One electron on the bare nuclei of C₄H₇F (SMILES FC1CCC1)

The 12 nuclei of C₄H₇F are fixed by this idealized Z-matrix, in bohr and degrees:
F1
C2 F1 2.55
C3 C2 2.92 F1 116
C4 C3 2.91 C2 87.5 F1 142
C5 C4 2.91 C3 87.3 C2 −25
H6 C2 2.07 F1 111.4 C3 −130
H7 C3 2.07 C2 113.7 F1 27
H8 C3 2.07 C2 115.8 F1 −101
H9 C4 2.06 C3 115.9 C2 −142
H10 C4 2.07 C3 113.7 C2 90
H11 C5 2.07 C2 113.7 F1 −27
H12 C5 2.07 C2 115.8 F1 101
One nonrelativistic electron in ℝ³ has H = −½Δ − Σ Zᵢ/rᵢ in atomic units. We enclose the deepest levels of this ion, C₄H₇F³⁹⁺.

Bounds are rounded outwards (lower ones down, upper ones up). Percentages come from the printed numbers.

Near a nucleus Z, the other 11 attract by Φ + U₁ + U₂ + …, where the multipole Uₗ has the angular mean square (Mₗrˡ)²/(2l+1), so M₁ is the field. Its 1s level should be near e = −Z²/2 − Φ. Distances are shown rounded, but all sums use them unrounded.
F1: Φ = 6/2.55 + 6/4.64 + 6/6.29 + 6/4.65 + 1/3.83 + 2×1/4.98 + 1/5.89 + 1/7.79 + 1/7.53 + 1/5.90 ≈ 7.154, so e ≈ −47.654. The fields, 0.92 from C2, 0.28 from C3, 0.28 from C5, 0.15 from C4 and 7 more, combine to M₁ = 1.73; M₂ = 0.467 and M₃ = 0.150.
C2: Φ = 9/2.55 + 6/2.92 + 6/4.03 + 6/2.93 + 1/2.07 + 1/4.20 + 1/4.25 + 1/5.83 + 1/5.02 + 1/4.21 + 1/4.26 ≈ 10.919, so e ≈ −28.919. The fields, 1.4 from F1, 0.70 from C3, 0.70 from C5, 0.37 from C4 and 7 more, combine to M₁ = 0.988; M₂ = 0.501 and M₃ = 0.331.
C3: Φ = 9/4.64 + 6/2.92 + 6/2.91 + 6/4.02 + 1/4.17 + 2×1/2.07 + 1/4.24 + 1/4.19 + 1/5.01 + 1/5.82 ≈ 9.600, so e ≈ −27.600. The fields, 0.71 from C4, 0.70 from C2, 0.42 from F1, 0.37 from C5 and 7 more, combine to M₁ = 1.46; M₂ = 0.248 and M₃ = 0.201.
C4: Φ = 9/6.29 + 6/4.03 + 2×6/2.91 + 1/4.96 + 2×1/4.20 + 2×1/4.23 + 1/2.06 + 1/2.07 ≈ 9.163, so e ≈ −27.163. The fields, 0.71 from C3, 0.71 from C5, 0.37 from C2, 0.24 from H9 and 7 more, combine to M₁ = 1.49; M₂ = 0.271 and M₃ = 0.197.
C5: Φ = 9/4.65 + 6/2.93 + 6/4.02 + 6/2.91 + 1/4.19 + 1/5.004 + 1/5.83 + 1/4.22 + 1/4.20 + 2×1/2.07 ≈ 9.591, so e ≈ −27.591. The fields, 0.71 from C4, 0.70 from C2, 0.42 from F1, 0.37 from C3 and 7 more, combine to M₁ = 1.46; M₂ = 0.247 and M₃ = 0.201.

Cutting space into disjoint balls and their exterior, with Neumann conditions, lowers every level. For a nucleus alone in a ball of radius d, the slopes of hydrogen's regular s and p solutions at Zd give floors, in units of Z²: F (d = 1.2) has its first two levels above −0.501×81 and −0.136×81; C (d = 0.9) has its first two levels above −0.504×36 and −0.183×36; H (d = 0.6) has no level under −2.557. In C2's ball the others attract by at most Σ Z/(distance − 0.9) ≈ 9/1.65 + 6/2.02 + 6/3.13 + 6/2.03 + 1/1.17 + 1/3.30 + 1/3.35 + 1/4.93 + 1/4.12 + 1/3.31 + 1/3.36, which rounds up to 15.8. The exterior's potential is harmonic, so it is lowest on some ball's surface. For each ball, here are that attraction, the floors under its first two levels, and the floor under the potential on its surface.
ball | others | first | second | surface
F1 | 10.8 | −51.4 | −21.9 | −18.3
C2 | 15.8 | −34.0 | −22.4 | −22.5
C3, C5 | 13.4 | −31.6 | −20.0 | −20.1
C4 | 12.8 | −31.0 | −19.4 | −19.5
H6 (the worst H) | 12.9 | −15.5 | – | −14.6
So at most 5 levels lie under ρ = −22.5, set by C2's surface, and the ground energy is at least −51.4, against −800 for the united atom.

With that count, Temple's lower bound lies about σ²/(−22.5 − e) under the energy of a trial function with variance σ². A plain 1s has σ² ≈ M₁²/Z² + 9M₂²/2Z⁴ + 45M₃²/Z⁶. The factor 1 + Σ Uₗ(1/(lZ²) + r/((l+1)Z)), over l ≤ L, cancels those multipoles and gains about 9M₁²/4Z⁴ + 15M₂²/2Z⁶ + 525M₃²/8Z⁸.
F1: σ² ≈ 1.73²/81 + 0.467²/1458 + 0.150²/11810 ≈ 0.037, and with every remainder bounded it is at most 0.037, costing 0.037/25.2 = 0.0015. Polarizing gains 0.0010 + 3.1×10⁻⁶ + 3.4×10⁻⁸, and leaves σ² ≤ 0.00021, 1.1×10⁻⁵, 8.1×10⁻⁶ for L = 1, 2, 3.
C2: σ² ≈ 0.988²/36 + 0.501²/288 + 0.331²/1037 ≈ 0.028, and with every remainder bounded it is at most 0.029, costing 0.029/6.42 = 0.0045. Polarizing gains 0.0017 + 4.0×10⁻⁵ + 4.3×10⁻⁶, and leaves σ² ≤ 0.00100, 0.00018, 4.1×10⁻⁵ for L = 1, 2, 3.
C3: σ² ≈ 1.46²/36 + 0.248²/288 + 0.201²/1037 ≈ 0.059, and with every remainder bounded it is at most 0.061, costing 0.061/5.10 = 0.012. Polarizing gains 0.0037 + 9.9×10⁻⁶ + 1.6×10⁻⁶, and leaves σ² ≤ 0.00057, 0.00018, 0.00013 for L = 1, 2, 3.
C4: σ² ≈ 1.49²/36 + 0.271²/288 + 0.197²/1037 ≈ 0.062, and with every remainder bounded it is at most 0.063, costing 0.063/4.66 = 0.014. Polarizing gains 0.0039 + 1.2×10⁻⁵ + 1.5×10⁻⁶, and leaves σ² ≤ 0.00066, 0.00018, 0.00014 for L = 1, 2, 3.
C5: σ² ≈ 1.46²/36 + 0.247²/288 + 0.201²/1037 ≈ 0.059, and with every remainder bounded it is at most 0.060, costing 0.060/5.09 = 0.012. Polarizing gains 0.0037 + 9.8×10⁻⁶ + 1.6×10⁻⁶, and leaves σ² ≤ 0.00057, 0.00018, 0.00013 for L = 1, 2, 3.

Lehmann's method treats the 5 functions together: if (H−λ)(H−ρ) is negative on the span of m of them, m levels lie between λ and ρ. Terms between sites are bounded by Cauchy–Schwarz. This and Ritz's upper bounds take 0.6 s of interval arithmetic. The table has each level's enclosure without polarization, its widths before rounding as L grows, and the best enclosure.
level | near | L=0 | widths at L=1, 2, 3 | best | width/Φ
1 | F1 | [−47.6558, −47.6542] | 8×10⁻⁶, 4×10⁻⁷, 3×10⁻⁷ | [−47.6553176, −47.6553172] | 6×10⁻⁶%
2 | C2 | [−28.9234, −28.9189] | 0.0002, 3×10⁻⁵, 6×10⁻⁶ | [−28.920668, −28.920660] | 7×10⁻⁵%
3 | C3 | [−27.613, −27.600] | 0.0001, 3×10⁻⁵, 2×10⁻⁵ | [−27.60420, −27.60416] | 0.0004%
4 | C5 | [−27.603, −27.590] | 0.0001, 3×10⁻⁵, 2×10⁻⁵ | [−27.59469, −27.59466] | 0.0003%
5 | C4 | [−27.177, −27.163] | 0.0001, 4×10⁻⁵, 3×10⁻⁵ | [−27.16694, −27.16690] | 0.0004%

Only the rounding of the Z-matrix makes Φ differ within {C3, C5}, which symmetry would make equivalent. The C levels spread over at least 1.75, from C2 up to C4. To more digits C4's e is in [−27.1630307, −27.1630306], so level 5 lies between 0.00386 and 0.00391 below it. The balls' −51.4 was 7.9% too low.